Density-matrix conditions for a 10-site piece of the triangular lattice in the attractive Hubbard model

The sites, with one orbital each, lie on a triangular grid:

       1
 2   3   4       5
       6   7   8   9
        10

The 14 nearest-neighbour bonds are 2–3–4, 6–7–8–9, 1–3, 1–4, 3–6, 4–6, 4–7, 5–8, 5–9, 6–10 and 7–10. The Hamiltonian is H = −t Σ hᵢⱼ + U Σ nᵢ↑nᵢ↓, where hᵢⱼ = Σσ (c†ᵢσ cⱼσ + h.c.) hops along a bond. Here t = −1 and U = −6, so energies are in units of |t|.

We bound E₀, the lowest energy of this finite lattice model with 10 electrons and any spin, by minimizing ⟨H⟩ under conditions that every two-electron density matrix obeys. The dual solutions are verified in interval arithmetic.

Bounds are rounded outwards (lower ones down, upper ones up, after a tiny safety margin that can shift even round values). Gaps, gains and their percentages come from the printed numbers.

The one-electron levels are −2.030, −1.890, −1.209, −1, −0.614, −0.350, 0.318, 1.350, 2.120 and 3.306, so 10 free electrons close a shell below a gap of 0.264. The best determinant found gives E₀ ≤ −33.666 and a Lanczos vector of spin 0 over 63,504 determinants gives E₀ ≤ −35.226, a correlation energy of 1.560.

Averaged over spin rotations and the symmetry (5↔9), the one- and two-electron density matrices have 1883 distinct entries, which fix ⟨H⟩ and are tied by ⟨Σnᵢ⟩ = 10 and ⟨c†c(Σnᵢ − 10)⟩ = 0. Condition D asks for ⟨A†A⟩ ≥ 0 for every combination A of products cc, which gives blocks of 55 singlet and 45 triplet pairs. Alone, it lets all 45 electron pairs take the ground state of two electrons with the one-body terms divided by 9. That energy is at least −6.0277 for a singlet and −0.4355 for a triplet, so E₀ ≥ 45×(−6.0277) = −271.2465. This puts 2.77 electrons in one orbital.

Q does the same for c†c†, and G for c†c less a constant, with 100 charge and 100 spin operators. T1 and T2 ask for ⟨A†A + AA†⟩ ≥ 0 with A made of ccc or of c†cc, in which three-electron terms cancel. Here their terms lie on at most two sites or on one of the 21 connected triples. Symmetry splits the blocks further.

conditions | largest block | seconds | E₀ ≥ | gap/correlation energy
DQ | 46 | 1.6 | −270.001 | 15050%
DG | 82 | 4.6 | −35.911 | 44%
DQG | 82 | 4.6 | −35.856 | 40%
DQG + T1 | 112 | 7.2 | −35.764 | 34%
DQG + T2 terms within a bond | 84 | 7.0 | −35.813 | 38%
DQG + T2 terms on any two sites | 228 | 10 | −35.550 | 21%
DQG + T1 + T2 | 345 | 22 | −35.426 | 13%

The optima found violate the missing conditions by these lowest eigenvalues, for A with a unit vector of coefficients over distinct products of spin orbitals.

optimum | Q (singlet, triplet) | G (charge, spin) | T1 (spin ½, 3/2) | T2 (spin ½, 3/2)
D | −1.7, −1.7 | −11, −11 | −2.7, −2.6 | −11, −11
DQ | imposed | ≈ 0, −4.0 | −0.50, −0.50 | −4.0, −4.0
DG | −0.11, −0.028 | imposed | −0.092, −0.042 | −0.10, −0.059
DQG | imposed | imposed | −0.062, −0.046 | −0.081, −0.055
DQG + T1 | imposed | imposed | imposed | −0.061, −0.041

A most violated T2 operator at the DQG optimum has 2%, 67% and 31% of its weight on one, two and three sites. Of the 0.430 that T1 and T2 gain together, T1 alone brings 21% and T2 within bonds 10%. Taking one block out of DQG lowers its unrounded bound by 234.145 for G's spin block, 0.203 for D's singlets, 0.056 for G's charge block and 0.043 for Q's singlets, and by under 0.001 for D's triplets or Q's triplets. Some of the uncertified optimal moments compare with the symmetry-averaged trial state's as follows.

moment | DQ | DQG | all five | trial state
⟨n₁⟩ | 1.000 | 0.818 | 0.815 | 0.743
⟨n₂⟩ | 1.000 | 0.378 | 0.322 | 0.245
⟨n₃⟩ | 1.000 | 1.226 | 1.255 | 1.306
⟨n₄⟩ | 1.000 | 1.214 | 1.223 | 1.246
⟨n₅⟩ | 1.000 | 1.168 | 1.147 | 1.201
⟨n₁↑n₁↓⟩ | 4.500 | 0.359 | 0.351 | 0.315
⟨n₂↑n₂↓⟩ | 4.500 | 0.158 | 0.130 | 0.093
⟨n₃↑n₃↓⟩ | 4.500 | 0.532 | 0.538 | 0.565
⟨n₄↑n₄↓⟩ | 4.500 | 0.531 | 0.525 | 0.535
⟨n₅↑n₅↓⟩ | 4.500 | 0.528 | 0.513 | 0.537
⟨h₁₃⟩ | 0.000 | −0.690 | −0.680 | −0.689
⟨h₁₄⟩ | 0.000 | −0.709 | −0.736 | −0.712
⟨h₂₃⟩ | 0.000 | −0.753 | −0.740 | −0.713
⟨h₃₄⟩ | 0.000 | −0.666 | −0.653 | −0.645
⟨h₃₆⟩ | 0.000 | −0.578 | −0.561 | −0.516
⟨S₁·S₃⟩ | 0.000 | −0.030 | −0.032 | −0.035
⟨S₁·S₄⟩ | 0.000 | −0.030 | −0.035 | −0.037
⟨S₂·S₃⟩ | 0.000 | −0.032 | −0.036 | −0.036
⟨S₃·S₄⟩ | 0.000 | −0.027 | −0.030 | −0.032
natural occupation 4 | 1.000 | 1.607 | 1.580 | 1.646
natural occupation 5 | 1.000 | 1.178 | 1.209 | 1.194
natural occupation 6 | 1.000 | 0.957 | 1.007 | 0.986
natural occupation 7 | 1.000 | 0.371 | 0.398 | 0.388

As the electron number N varies, the first three rungs give these lower bounds.

N | best determinant | trial spin | E₀ ≤ | DQ | DG | DQG | last gap/correlation energy
6 | −20.954 | 0 | −21.967 | −91.178 | −22.322 | −22.319 | 35%
7 | −22.814 | 1/2 | −23.830 | −127.115 | −25.823 | −25.805 | 194%
8 | −27.386 | 0 | −28.718 | −169.057 | −29.259 | −29.223 | 38%
9 | −29.281 | 1/2 | −30.549 | −216.976 | −32.626 | −32.581 | 160%
10 | −33.666 | 0 | −35.226 | −270.001 | −35.911 | −35.856 | 40%
11 | −35.483 | 1/2 | −36.965 | −222.873 | −39.112 | −39.031 | 139%
12 | −39.815 | 0 | −41.515 | −181.101 | −42.211 | −42.055 | 32%